Bounds along a uniform stretch of LiH₂³⁺ (isosceles triangle with apex angle 90°)

Two electrons move in the continuum around fixed nuclei: H(1) and H(2) are each a distance R from Li, at an angle of 90°. In atomic units Ĥ = h₁ + h₂ + 1/r₁₂ + 6.7071…/R, with h = −∇²/2 − 1/r_H(1) − 3/r_Li − 1/r_H(2), and the last term of Ĥ is the Coulomb energy among the centres. The point group is C2v, with H(1) at (0, 0.71, −0.42)R, Li at (0, 0, 0.28)R and H(2) at (0, −0.71, −0.42)R. Enclose the lowest singlet and triplet at R = 0.8, 1.25 and 2.5, and the two-electron levels between those sizes.

Bounds are rounded outwards (lower ones down, upper ones up), with a²L rounded down and the tangents' coefficients up. Gaps come from the printed numbers.

Certified lower bounds on the lowest few levels of h are:

R | 1a₁ | 2a₁ | 1b₂ | 1b₁
0.8 | −7.028 | −3.132 | −3.086 | −2.630
1.25 | −6.123 | −2.937 | −2.779 | −2.344
2.5 | −5.314 | −2.223 | −2.080 | −1.868

The electrons' repulsion is positive, so filling those levels gives a lower bound, called bare. Bazley's bound restores part of the repulsion, by the Cauchy–Schwarz inequality 1/r₁₂ ≥ (Q r₁₂ Q)⁻¹ on a set Q of orbital pairs. Correlated Gaussians give the upper bound. If that lies below Bazley's bound ρ on the next level of the same symmetry (or a later one, if several are treated together), their residual, weighted by the inverse kinetic energy, gives a third lower bound (Temple and Lehmann). The lowest singlet has no node and so is totally symmetric, while for other spins the lower bounds are taken over every symmetry and Gaussians are tried in the likeliest. The leading configurations' weights are uncertified. These first tables omit the Coulomb energy among the centres, and give in brackets the gap to the upper bound as a share of the trial function's mean electron repulsion W.

R | lowest singlet found | W | bare | Bazley | ρ | best enclosure
0.8 | ¹A₁ (1a₁)² 97% | 1.645 | −14.056 | −12.375 (5.8%) | −9.096 | [−12.27952977, −12.27952539] (0.00027%)
1.25 | ¹A₁ (1a₁)² 96% | 1.555 | −12.246 | −10.642 (6.8%) | −8.163 | [−10.5369044, −10.5368740] (0.0020%)
2.5 | ¹A₁ (1a₁)² 96% | 1.564 | −10.628 | −9.015 (8.3%) | −6.963 | [−8.88543675, −8.88542832] (0.00054%)

R | lowest triplet found | W | bare | Bazley | ρ | best enclosure
0.8 | ³A₁ 1a₁ 2a₁ 98% | 0.827 | −10.160 | −9.300 (1.3%) | −8.66 | [−9.289367, −9.289136] (0.028%)
1.25 | ³A₁ 1a₁ 2a₁ 98% | 0.712 | −9.060 | −8.322 (1.3%) | −7.568 | [−8.3126222, −8.3125301] (0.013%)
2.5 | ³A₁ 1a₁ 2a₁ 95%, 1a₁ 4a₁ 3% | 0.492 | −7.537 | −7.008 (3.9%) | −6.466 | [−6.9889423, −6.9888686] (0.015%)

R | triplet − singlet with Bazley's bounds | with the best
0.8 | [2.97952539, 3.085864] | [2.99015839, 2.99039377]
1.25 | [2.2148740, 2.3294699] | [2.2242518, 2.2243743]
2.5 | [1.87742832, 2.0261314] | [1.89648602, 1.89656815]

Scaling lengths by R turns R²Ĥ into a kinetic energy plus R times a fixed potential, so for the total energy R²E is concave. At each size a, adding the centres' unrounded energy gives totals L ≤ E ≤ U. Chords of a²L bound R²E from below, and the trial function, of kinetic energy T, gives the tangent a²T + a(U − T)R from above. U is raised by 0.0001, which covers the rounding of T for R ≥ a/2.

a | singlet [L, U] | T | a²L | tangent | halfway to the next size
0.8 | [−3.8957, −3.8955] | 7.8246 | −2.4933 | 5.0078 − 9.3760R | E(1.025) ∈ [−5.04, −4.38]
1.25 | [−5.1713, −5.1710] | 7.2440 | −8.0802 | 11.3188 − 15.5187R | E(1.875) ∈ [−6.7, −5.0]
2.5 | [−6.2026, −6.2024] | 7.2621 | −38.7663 | 45.3882 − 33.6612R | —

a | triplet [L, U] | T | a²L | tangent | halfway to the next size
0.8 | [−0.9055, −0.9051] | 6.9546 | −0.5796 | 4.4510 − 6.2877R | E(1.025) ∈ [−2.47, −1.92]
1.25 | [−2.9470, −2.9467] | 6.2433 | −4.6047 | 9.7552 − 11.4875R | E(1.875) ∈ [−4.5, −3.3]
2.5 | [−4.3061, −4.3059] | 5.2837 | −26.9132 | 33.0232 − 23.9740R | —